Lowest energy at 6 flux quanta per cell in a hexagonal lattice with plane group p31m

A spinless charge in the infinite plane has H = (−i∇ − A)² + V, with

V = 0.1 C₁ + 0.05 C₂ − 0.05 C₃ − 0.05 C₄
C₁ = cos x + cos y + cos(x − y)
C₂ = cos(2x − y) + cos(x − 2y) + cos(x + y)
C₃ = sin(2x − y) − sin(x − 2y) − sin(x + y)
C₄ = cos 2x + cos 2y + cos(2x − 2y)

The coordinates are the phases bᵢ·r of the cell's reciprocal basis, so ∇² = ∂x² + ∂x∂y + ∂y², with energies in units of ħ²b₁²/2m. Reciprocal vectors G = (h, j) have integer entries, and |G|² = h² + hj + j². Lengths are in units of 1/b₁. The field B = curl A is uniform, and B times the cell's area is 2π × 6. Bound the bottom E₀ of the spectrum.

Bounds are rounded outwards (lower ones down, upper ones up) unless marked ≈, and the factors exp(−X/2) and √(1 − exp(−X)) below are rounded up. Percentages come from the printed numbers.

The cell's area is 4π²/√0.75, so B ≈ 0.8269933, and without V the Landau levels are (2n + 1)B. Term by term V ≥ −(0.1×3 + 0.05×3 + 0.05×3 + 0.05×3) = −0.75, and subdividing the cell proves V ≥ v = −0.337. Hence E₀ ≥ B + v ≥ 0.489. By the diamagnetic inequality, E₀ is also at least its value with no field, which plane waves put above −0.017. To mix the two, let K = (−i∇ − A)² ≥ B and write H = 0.9K + (0.1K + V). The bracket is at least the bottom of −0.1∇² + V, which plane waves put above −0.098. So E₀ ≥ 0.9B − 0.098 ≥ 0.646, better than either.

Let P project on the lowest Landau level. It turns a wave exp(iG·r) into exp(−X/2) times a unitary, with X = |G|²/2B. These are the waves of V and V²:

wave | G² | sum of coefficients' sizes ≤ | X | exp(−X/2) ≤
C₁ | 1 | 3 | 0.6046 | 0.740
C₂ | 3 | 3 | 1.814 | 0.404
C₃ | 3 | 3 | 1.814 | 0.404
C₄ | 4 | 3 | 2.42 | 0.299
C₅ = cos(3x − 2y) + cos(3x − y) + cos(2x − 3y) + cos(2x + y) + cos(x − 3y) + cos(x + 2y) | 7 | 6 | 4.23 | 0.121
C₆ = sin(3x − 2y) + sin(3x − y) − sin(2x − 3y) − sin(2x + y) − sin(x − 3y) − sin(x + 2y) | 7 | 6 | 4.23 | 0.121
C₈ = cos(4x − 2y) + cos(2x − 4y) + cos(2x + 2y) | 12 | 3 | 7.26 | 0.027
C₉ = sin(4x − 2y) − sin(2x − 4y) − sin(2x + 2y) | 12 | 3 | 7.26 | 0.027
C₁₀ = cos(4x − 3y) + cos(4x − y) + cos(3x − 4y) + cos(3x + y) + cos(x − 4y) + cos(x + 3y) | 13 | 6 | 7.86 | 0.020
C₁₁ = sin(4x − 3y) + sin(4x − y) − sin(3x − 4y) − sin(3x + y) − sin(x − 4y) − sin(x + 3y) | 13 | 6 | 7.86 | 0.020
C₁₂ = cos 4x + cos 4y + cos(4x − 4y) | 16 | 3 | 9.67 | 0.008

So ‖PVP‖ ≤ 0.3×0.74 + 0.15×0.404 + 0.15×0.404 + 0.15×0.299 = 0.38805. Each wave leaks out of the level with amplitude √(1 − exp(−X)), so the squared coupling to higher levels is at most (0.3×0.674 + 0.15×0.915 + 0.15×0.915 + 0.15×0.955)² ≤ 0.3844. It's also at most ‖PV²P‖, and
V² = 0.02625 + 0.01 C₁ + 0.005 C₃ + 0.0175 C₄ − 0.0025 C₅ − 0.0075 C₆ + 0.0025 C₈ − 0.0025 C₉ − 0.0025 C₁₀ + 0.0025 C₁₁ + 0.00125 C₁₂
makes that at most 0.02625 + 0.03×0.74 + 0.015×0.404 + 0.0525×0.299 + 0.015×0.121 + 0.045×0.121 + 0.0075×0.027 + 0.0075×0.027 + 0.015×0.02 + 0.015×0.02 + 0.00375×0.008 ≤ 0.0786. The two blocks of H are at least B − 0.38805 ≥ 0.4389 and 3B + v ≥ 2.1439. The 2×2 matrix with that diagonal and squared coupling 0.0786 gives E₀ ≥ 0.393, which is no improvement. From above, the level's Gaussian state damps each wave by exp(−X). Centred at (0, 1)π, where C₁ ≈ −1.00, C₂ ≈ −1.00, C₃ ≈ 0 and C₄ ≈ 3.00, it gives E₀ ≤ 0.751.

The unitaries for (1, 0) and (0, 1) commute up to exp(±2πi × 1/6), so they reduce to 6×6 clock and shift matrices, times phases exp(iθ₁) and exp(iθ₂). Now let P keep N levels. At each θ, Ritz's method gives an upper bound. Any E < (2N + 1)B + v is a lower one if no eigenvalue falls below it on subtracting [PV²P − (PVP)²]/[(2N + 1)B + v − E] (Schur). The best state's energy is stationary in θ, so a grid of half-spacing δ misses it by at most ½Σ|V(G)|(|h| + |j|)²δ² ≈ 1.68δ², an allowance that the lower bounds include.

N | (2N + 1)B + v | E₀ ≥ | E₀ ≤ | width/(B − E₀) | allowance for θ | time
1 | 2.14 | 0.706 | 0.718 | 11% | 0.00016 | 0.5 s
2 | 3.80 | 0.7125 | 0.7179 | 4.8% | 1.8×10⁻⁵ | 0.6 s
4 | 7.11 | 0.71333 | 0.71347 | 0.12% | 1.8×10⁻⁵ | 0.9 s
8 | 13.72 | 0.713365 | 0.713388 | 0.020% | 1.8×10⁻⁵ | 2.5 s

So 0.713365 ≤ E₀ ≤ 0.713388, and the lattice lowers the energy by between 0.113605 and 0.113629. The lowest level's upper bound alone finds 96% of the proved 0.113605. At other fields:

flux quanta | B | E₀ | B − E₀
0 | 0 | [−0.017, −0.016] | [0.016, 0.017]
3 | 0.4135 | [0.329, 0.330] | [0.083, 0.085]
6 | 0.8269933 | [0.713365, 0.713388] | [0.113605, 0.113629]
12 | 1.65399 | [1.493, 1.494] | [0.159, 0.161]